Branching on symmetry in a 2-RDM bound: 8 electrons in 7 orbitals of cyclopropenone with its O–C2 bond stretched to 1.55 Å

Cyclopropenone (C₃H₂O, SMILES O=C1C=C1, with its heavy atoms numbered from the left), with its O–C2 bond stretched from 1.19 to 1.55 Å. Bond lengths in Å: C2–C3, C2–C4 1.43; C3–C4 1.35. We keep 8 electrons in 7 localized RHF/6-31G orbitals, and freeze the other 20. Filled in the mean field: 1 = s(O), 2 = p(O), 3 = π(C2–C3–C4), 4 = σ(O–C2). Empty: 5 = σ*(O–C2), 6 = π*(C3–C4), 7 = p(C2).

H = Σ h_pq E_pq + ½ Σ (pq|rs)(E_pq E_rs − δ_qr E_ps), where E_pq = a_p†a_q + b_p†b_q, and a and b annihilate up and down electrons. Our bounds are for this finite model, defined by these rounded integrals, with h_pq = h_qp, (pq|rs) = (qp|rs) = (rs|pq) and all others zero. Repulsion integrals under 6 were replaced by their mean field. All energies are in millihartree.
h11 = −4404, h22 = −3726, h33 = −2338, h44 = −3951, h55 = −3509, h66 = −1817, h77 = −2693, h14 = −371, h15 = −158, h23 = −136, h27 = 377, h37 = −365, h45 = −460
(11|11) = 817, (11|22) = 685, (11|33) = 192, (11|44) = 501, (11|55) = 626, (11|66) = 170, (11|77) = 331, (22|22) = 662, (22|33) = 217, (22|44) = 511, (22|55) = 586, (22|66) = 191, (22|77) = 359, (33|33) = 425, (33|44) = 291, (33|55) = 267, (33|66) = 439, (33|77) = 376, (44|44) = 668, (44|55) = 632, (44|66) = 242, (44|77) = 472, (55|55) = 685, (55|66) = 226, (55|77) = 440, (66|66) = 498, (66|77) = 336, (77|77) = 503
(12|12) = 125, (14|14) = 39, (15|15) = 88, (17|17) = 21, (23|23) = 7, (24|24) = 34, (25|25) = 28, (27|27) = 74, (34|34) = 9, (36|36) = 118, (37|37) = 75, (45|45) = 179, (47|47) = 40, (57|57) = 30, (67|67) = 36
(11|15) = −48, (11|23) = 11, (11|27) = −161, (11|37) = 47, (11|45) = 188, (22|14) = 34, (22|15) = 18, (22|23) = 16, (22|27) = −134, (22|37) = 54, (22|45) = 138, (33|15) = 26, (33|23) = −6, (33|27) = 53, (33|37) = −20, (33|45) = −59, (44|14) = 46, (44|15) = 80, (44|23) = 34, (44|27) = −20, (44|37) = 100, (44|45) = −11, (55|14) = 39, (55|15) = 54, (55|23) = 26, (55|27) = −73, (55|37) = 84, (55|45) = 84, (66|15) = 20, (66|23) = −20, (66|27) = 48, (66|37) = −66, (66|45) = −43, (77|14) = 6, (77|15) = 44, (77|23) = 26, (77|27) = 42, (77|37) = 84, (77|45) = −81
(12|17) = −50, (12|24) = 30, (12|25) = 17, (12|57) = −11, (14|15) = 53, (14|27) = −8, (14|45) = 26, (15|27) = 13, (15|37) = 12, (15|45) = −7, (17|24) = −13, (17|47) = −7, (17|57) = 9, (23|37) = 23, (23|45) = −11, (24|25) = 17, (24|34) = 11, (24|35) = −7, (24|47) = 16, (24|57) = −25, (25|47) = −15, (26|36) = −18, (26|67) = 10, (27|37) = 10, (27|45) = −91, (34|35) = −6, (34|47) = 17, (34|57) = −14, (35|47) = −12, (35|57) = 11, (36|67) = −63, (37|45) = −32, (47|57) = −29

We want a narrow window on the energy E of the lowest singlet. Does symmetry help more than further positivity conditions? The variational 2-RDM (two-electron reduced density matrix) lower bound, or bootstrap, is a semidefinite program. Its unknowns are the one- and two-body moments (expectation values), and it minimizes ⟨H⟩ under conditions that the true state meets. The moments that it finds, the minimizer, need not be those of any state. They can be taken real, and averaged over spin rotations and the changes of orbitals' signs that leave H unchanged. We start with the sum rules ⟨N⟩ = 8, ⟨E_pq N⟩ = 8⟨E_pq⟩ and ⟨S²⟩ = 0, and with ⟨O†O⟩ ≥ 0 for every O that removes two electrons (the P condition), adds two (Q) or moves one (G). Our plan from the start is to branch on a symmetry. In the first step we compare that with some cheap conditions, and then we set a target for the gap. At each later step we try further conditions, going on to larger ones, up to a limit, if none gains much. We shortlist them by their results, and from that list keep the cheapest that meets the target, or else the cheapest that gains at least nine tenths as much as the best.

For orbital 1, say, α1 = a1†a1, β1 = b1†b1, α1′ = 1 − α1, n1 = E11, m1 = 2 − n1, S1 is its spin, and s1 and d1 project on single and double occupation. A configuration lists the number of electrons in each orbital. The upper bound comes from a trial state, here the lowest singlet eigenvector, at −17200.604. Its main configurations, with their weights rounded down, are 2222000 85.8%, 2122001 4.2%, 2121101 3.1%, 2202020 2.2%, 2022002 1.0%, 2220200 1.0%. Numbers are computed in floating point unless they are called proved. Proved bounds are rounded outwards. Unproved energies and gains can be off by 1 in their last digit, as we round them so that they add up. Working uses the printed numbers, an expectation value given without working uses the unrounded moments, and a 0 may be a small number rounded.

Step 1. P, Q and G give −17212.251, which leaves a gap of 11.647. We show a few of the moments, rounded, in units of 10⁻⁴. We mostly pick ones that differ a lot from the trial state's, or that a test below depends on.
moment | meaning | trial state | minimizer
m2m3 | holes in p(O) times holes in π(C2–C3–C4) | 132 | 1064
m3n5 | holes in π(C2–C3–C4) times electrons in σ*(O–C2) | 60 | 868
m3n6 | holes in π(C2–C3–C4) times electrons in π*(C3–C4) | 1135 | 1395
m3n7 | holes in π(C2–C3–C4) times electrons in p(C2) | 199 | 1153
n5n6 | electrons in σ*(O–C2) times electrons in π*(C3–C4) | 50 | 853
E73 | an electron from π(C2–C3–C4) to p(C2) | −323 | −166
E73² | a pair from π(C2–C3–C4) to p(C2) | −950 | −1760
Against the trial state, the minimizer changes the terms of H that move no electrons by +15.43. Among the others, it saves most on moving a pair from π(C2–C3–C4) to p(C2) (−6.08), then an electron from π(C2–C3–C4) to p(C2) (−4.48), then a pair from σ(O–C2) to σ*(O–C2) (−4.29).
With K = n5 + n6 + n7 electrons excited, ⟨K(K − 1)⟩/⟨K⟩ would be 1 for double excitations alone. It is 0.93 in the trial state and 2.21 in the minimizer, whose excitations come in larger bunches.

To find the numbered tests, we scan thousands of simple inequalities at the minimizer, and pick a few that it breaks, favouring short ones with a large estimated gain. For contrast, we sometimes add one that it meets.

(1) X = β6 + α7 − α3′ takes integer values, so X(X − 1) ≥ 0.
⟨½X(X − 1)⟩ = ⟨α3′ − α3′β6 − α3′α7 + β6α7⟩ = 393 − 352 − 285 + 181 = −63, which is impossible. The trial state gives 1.3.

Erdahl's T1 condition is ⟨O†O + OO†⟩ ≥ 0 for any sum O of products of three annihilators. The three-body terms cancel. T2 is like T1, but for products of a creator followed by two annihilators. Braces limit O to some orbitals. Three sets in braces give the orbitals for each of O's three factors. Doublet or quartet limits O to that spin.
A condition's cost is its number of Lagrange multipliers: one for an equation or inequality, and r(r + 1)/2 for each spin block with r rows, which makes 3724 for P, Q and G. Its least eigenvalue is that of its matrix at the current minimizer, in the moments' units, with a row for each distinct product of operators. Its gain is the rise in the bound when we add it and solve again.
To search for good orbitals for a type of condition, we estimate the gains of many choices, solve with up to three of the most promising, and list the best. Other candidates may just take the orbitals of a numbered test. In all we solve with 13 conditions, and list 6.
condition | cost | least eigenvalue | gain
(1) alone | 1 | – | 0.455
T1 on {3,6,7} | 37 | −125 | 2.654
quartet T2 on {2,3,7} | 45 | −154 | 1.068
(1) for every choice of orbitals | 105 | – | 0.872
doublet T1 on {3}{2,5,6,7}{3,5,6,7} | 190 | −110 | 2.731
T1 on {3,5}{3,6,7}{2,5,6,7} | 480 | −110 | 3.094

Now consider symmetry. Every term of H changes the number of electrons in {6}, {1,4,5} or {2,3,7} by an even amount, so an eigenstate can be taken to have a definite parity there, which is that of the number of singly occupied orbitals.
{6} is even in the trial state, which requires −s6 = 0. The minimizer has ⟨−s6⟩ = −76, which shows that it mixes in the other parity.
{1,4,5} is even in the trial state, which requires four inequalities. The minimizer does worst on s1 + s4 − s5 ≥ 0, with ⟨s1 + s4 − s5⟩ = 39 + 375 − 390 = 24, which passes this test.
{2,3,7} is even in the trial state, which requires four inequalities. The minimizer does worst on −s2 + s3 + s7 ≥ 0, with ⟨−s2 + s3 + s7⟩ = −975 + 16 + 684 = −275, which shows that it mixes in the other parity.

We can ask that a few orbitals have a positive reduced density matrix, with only the electron numbers and spins that the other orbitals can complete. Its higher moments are new unknowns, shared with any other condition on those orbitals.
We can add the density matrix of such a set with both parities, or branch: solve once with only its even states and once with only its odd ones, and take the lower of the two bounds.
orbitals | both parities | even | odd | gain
{6} | −17212.251 | −17211.549 | −17000.814 | 0.702
{1,4,5} | −17212.053 | −17211.920 | −16908.864 | 0.331
{2,3,7} | −17210.465 | −17210.077 | −17045.226 | 2.174
As planned, we branch. Going by the table, we pick {2,3,7}, which gains less than the best of the conditions above, even though we put a low cap on their cost. The density matrix with both parities already gives 1.786 of that gain. Adding all of T1 instead would gain 7.878 at a cost of 6958. The odd branch is already above the trial state, so only the even one needs more work, and its gap is 9.473. We set a target of 2. From now on, a density matrix keeps only the states that can occur in that branch.

Step 2.
moment | meaning | trial state | minimizer
d5 | σ*(O–C2) doubly occupied | 143 | 207
m3n7 | holes in π(C2–C3–C4) times electrons in p(C2) | 199 | 687
m4n6 | holes in σ(O–C2) times electrons in π*(C3–C4) | 47 | 888
n5n6 | electrons in σ*(O–C2) times electrons in π*(C3–C4) | 50 | 884
E54² | a pair from σ(O–C2) to σ*(O–C2) | −2038 | −2266
⟨K(K − 1)⟩/⟨K⟩ is 1.97, against 0.93 in the trial state.

The negative eigenvalues of the whole T1 matrix, over spin orbitals, add up to −3012 in those units, with most weight on products of the orbitals 235 (8%), 367 (7%), 245 (7%) and 446 (6%). Those of T2 add up to −17404, led by 5†46 (4%), 3†46 (4%), 4†35 (4%) and 6†35 (3%).

(2) W = S4·S5 − S2·S5 vanishes unless σ*(O–C2) has an unpaired electron. If only orbital 4 has one too, W ≥ −¾, and if only 2 has, W ≥ −¼. If both have, W is 0 in the quartet and ±½√3 in the doublets. So, rounding down, W ≥ −⅞ s5.
⟨⅞ s5 + S4·S5 − S2·S5⟩ = ⅞(362) + (−252) − 99 ≈ −34, which is impossible. The trial state gives 39. Mixing in 34/73 ≈ 47% of the trial state would repair it, so alone it can close at most that much of the gap.

(3) This tests the amplitude for moving two electrons from p(O) and σ*(O–C2) to σ(O–C2) and p(C2) with the T2 operators u = b5†a4a5, v = b1†a1a4 and w = b7†a2a5, writing (u,v) for ⟨u†v + vu†⟩.
(u,u) = ⟨α4α5β5′ + α4′α5′β5⟩ = ⟨α5 − α4′α5 + α4′β5 − α5β5⟩ = 388 − 337 + 169 − 207 = 13
(v,v) = ⟨α1β1′α4 + α1′β1α4′⟩ = ⟨β1′ − α1′β1′ + α1′α4′ − β1′α4′⟩ = 46 − 24 + 7 − 12 = 17
(w,w) = ⟨α2α5β7′ + α2′α5′β7⟩ = ⟨α5 − α2′α5 + α2′β7 − α5β7⟩ = 388 − 136 + 183 − 187 = 248
(u,v) = ⟨a1†b5†b1a5⟩ = 16
(u,w) = ⟨−a4†b7†b5a2⟩ = −86
(v,w) = 0
For O = 3u − 2v + w, (O,O) = 9(13) + 4(17) + 248 − 12(16) + 6(−86) − 4(0) = −275, which is impossible. The trial state gives 81.

(4) X = α6 + α7 − α3′ takes integer values, so X(X − 1) ≥ 0.
⟨½X(X − 1)⟩ = ⟨α3′ − α3′α6 − α3′α7 + α6α7⟩ = 361 − 324 − 173 + 111 = −25, which is impossible. The trial state gives 1.3.

T2′ extends T2 by letting each of its two squares add its own single annihilators, on any of the same orbitals, to O. A density matrix has a row for each allowed state. Higher moments are chosen to make the least eigenvalue as large as possible, even where kept conditions share them.
We solve with 18 conditions, and list 10.
condition | cost | least eigenvalue | gain
(2) alone | 1 | – | 0.077
(4) for every choice of orbitals | 35 | – | 0.268
density matrix of {3,6,7} | 105 | −5.5 | 1.750
density matrix of {2,4,5} | 105 | −3.4 | 0.191
T2′ on {5,7}†{5}{2,4,5} | 181 | −19 | 0.122
T1 on {2,3,6,7} | 220 | −64 | 2.693
T2 on {1,5,7}†{1,5}{2,4} | 378 | −22 | 0.345
T2 on {3,6,7} | 423 | −30 | 0.179
T1 on {3,5}{3,6,7}{2,5,6,7} | 480 | −62 | 1.623
quartet T1 | 630 | −42 | 0.858
We keep T1 on {2,3,6,7}, and the gap falls to 6.780.

Step 3.
moment | meaning | trial state | minimizer
d6 | π*(C3–C4) doubly occupied | 314 | 330
m4n6 | holes in σ(O–C2) times electrons in π*(C3–C4) | 47 | 843
n5n6 | electrons in σ*(O–C2) times electrons in π*(C3–C4) | 50 | 937
S2·S6 | spin correlation of p(O) and π*(C3–C4) | 0 | −41
E72E54 | electrons from p(O) to p(C2) and from σ(O–C2) to σ*(O–C2) | 3093 | 3304
⟨K(K − 1)⟩/⟨K⟩ is 1.78, against 0.93 in the trial state.

The negative eigenvalues of T1 add up to −3030, led by 235 (17%), 467 (15%), 466 (7%) and 335 (6%). Those of T2 add up to −16720, led by 6†35 (5%), 5†46 (5%), 3†46 (4%) and 4†35 (4%).

(5) The spin of p(O) can couple to π*(C3–C4) only while that holds one electron, and S2·S6 is −¾ in a singlet and ¼ in a triplet. So S2·S6 ≥ −¾ s6.
⟨¾ s6 + S2·S6⟩ = ¾(32) + (−41) = −17, which is impossible. The trial state gives 0.

We solve with 22 conditions, and list 10.
condition | cost | least eigenvalue | gain
(5) alone | 1 | – | 0.074
density matrix of {3,6,7} | 105 | −0.55 | 0.163
density matrix of {2,4,5} | 105 | −3.6 | 0.535
T1 on {2,4,5,7} | 220 | −47 | 0.555
T2 on {2,4,5} | 423 | −39 | 0.222
T2′ on {4,5,7}†{2,7}{4,5} | 606 | −43 | 0.485
quartet T1 | 630 | −73 | 0.588
density matrix of {2,4,5,7} | 861 | −1.9 | 1.989
T1 on {2,3,4,5,7} | 875 | −102 | 1.527
T2 on {2,3,4,7}†{4,5}{2,5,7} | 1200 | −62 | 1.349
The last addition has cut the gain of the density matrix of {3,6,7} from 1.750 to 0.163. We keep the density matrix of {2,4,5,7}, and the gap falls to 4.791.

Step 4.
moment | meaning | trial state | minimizer
m3n5 | holes in π(C2–C3–C4) times electrons in σ*(O–C2) | 60 | 613
m4n6 | holes in σ(O–C2) times electrons in π*(C3–C4) | 47 | 548
n5n6 | electrons in σ*(O–C2) times electrons in π*(C3–C4) | 50 | 615
E54 | an electron from σ(O–C2) to σ*(O–C2) | 1207 | 1218
E53E74 | electrons from π(C2–C3–C4) to σ*(O–C2) and from σ(O–C2) to p(C2) | 97 | 373
Against the trial state, the minimizer changes the terms of H that move no electrons by +11.07. Among the others, it saves most on moving an electron from σ(O–C2) to σ*(O–C2) (−2.94), then two electrons from π(C2–C3–C4) and σ(O–C2) to σ*(O–C2) and p(C2) (−2.02), then an electron from p(O) to p(C2) (−1.84).
⟨K(K − 1)⟩/⟨K⟩ is 1.47, against 0.93 in the trial state.

The negative eigenvalues of T1 add up to −1011, led by 235 (13%), 467 (11%), 356 (5%) and 457 (5%). Those of T2 add up to −5491, led by 3†47 (3%), 7†35 (3%), 5†45 (3%) and 6†36 (3%).

(6) An orbital that is empty or doubly occupied acts as a spin ½ (Anderson's pseudospin), which adding a pair flips. W = ¼[(n5 − 1)(n6 − 1) − (E56² + E65²)] is a product of the pseudospins of σ*(O–C2) and π*(C3–C4). It is ¼ or −¾ if neither is singly occupied, and otherwise 0. So W ≤ ¼(1 − s5).
⟨¼(1 − s5) − W⟩ = ⟨¼ n6 + ½ d5 − ¼ n5n6 + ½ E65²⟩ = ¼(667) + ½(160) − ¼(615) + ½(−47) = 69.5, so it holds. The trial state gives 213.

A triangle inequality says that the probabilities of an occupation pattern on three spin orbitals and of its opposite have a nonnegative sum.
We solve with 22 conditions, and list 12.
condition | cost | least eigenvalue | gain
(6) alone | 1 | – | 0.000
T1 on {3,7}{1,4,5}{2,3,7} | 345 | −39 | 0.312
T2 on {1,4,5} | 423 | −6.0 | 0.095
quartet T1 | 630 | −29 | 0.265
all triangle inequalities | 728 | −5.8 | 0.010
density matrix of {1,4,5,7} | 866 | −0.36 | 0.842
T1 on {2,3,4,5,7} | 875 | −35 | 0.339
density matrices of {1,2,4,5} and {1,4,5,7} | 1732 | −0.36 | 1.147
T1 on {1,2,3,4,5,7} | 2695 | −44 | 1.176
T2′ on {1,2,3,4,7}†{3,5,7}{4,5,7} | 3868 | −101 | 0.907
all of T1 | 6958 | −50 | 1.417
T2 on {2,3,4,5,7} | 9150 | −86 | 0.776
We keep all of T1, and the gap falls to 3.374.

Step 5.
moment | meaning | trial state | minimizer
d6 | π*(C3–C4) doubly occupied | 314 | 323
m3n5 | holes in π(C2–C3–C4) times electrons in σ*(O–C2) | 60 | 215
n5n6 | electrons in σ*(O–C2) times electrons in π*(C3–C4) | 50 | 207
S2·S6 | spin correlation of p(O) and π*(C3–C4) | 0 | −16
E54 | an electron from σ(O–C2) to σ*(O–C2) | 1207 | 1224
⟨K(K − 1)⟩/⟨K⟩ is 1.10, against 0.93 in the trial state.

The whole T1 matrix has hardly any negative part. The negative eigenvalues of T2 add up to −1089, led by 4†45 (4%), 5†45 (4%), 4†15 (3%) and 6†26 (3%).

(7) W = 2 S2·S6 − S4·S6 vanishes unless π*(C3–C4) has an unpaired electron. If only orbital 2 has one too, W ≥ −3/2, and if only 4 has, W ≥ −¼. If both have, W is ¼ in the quartet and −¼ ± ½√7 in the doublets. So, rounding down, W ≥ −(13/8) s6.
⟨(13/8) s6 + 2 S2·S6 − S4·S6⟩ = (13/8)(8) + 2(−16) − 7 = −26, which is impossible. The trial state gives 0.

We solve with 8 conditions, and list 7.
condition | cost | least eigenvalue | gain
(7) alone | 1 | – | 0.030
density matrix of {2,4,6} | 105 | −0.62 | 0.039
density matrix of {1,2,4,5} | 866 | −0.15 | 0.558
T1 on {1,2,3,4,5,7} | 2695 | 0 | 0.000
T2 on {1,2,3,4,5} | 9150 | −9.6 | 0.191
T2′ on {1,2,4,5,7} | 10455 | −13 | 0.608
T2′ on {1,2,4,5,7}†{2,3,4,5,7}{1,2,3,4,5,7} | 20428 | −27 | 1.887
We keep T2′ on {1,2,4,5,7}†{2,3,4,5,7}{1,2,3,4,5,7}, and the gap falls to 1.487.

That meets the target. Without branching, the same additions and the density matrix of {2,3,7} with both parities would leave 1.492. For comparison, the even branch would leave 3.725 with all of T1 at a cost of 6958, or 0.742 with all of T2′ at a cost of 74781.

For the conditions that we kept, the Lagrange multipliers write H as a constant plus terms with nonnegative expectation values (a sum-of-squares certificate, too long to print). Rounding them and the trial state, checking in exact arithmetic and rounding the result outwards proves that the odd branch is at least −17045.227, and that −17202.092 ≤ E ≤ −17200.604.
Evaluating the certificate in the trial state shows where the remaining gap is, rounded so as to add up: 0.016 in P, 0.085 in Q, 0.494 in G, 0.014 in the density matrix of {2,3,7}, 0.145 in the density matrix of {2,4,5,7}, 0.183 in all of T1 and 0.550 in T2′ on {1,2,4,5,7}†{2,3,4,5,7}{1,2,3,4,5,7}. The other condition has under 0.001.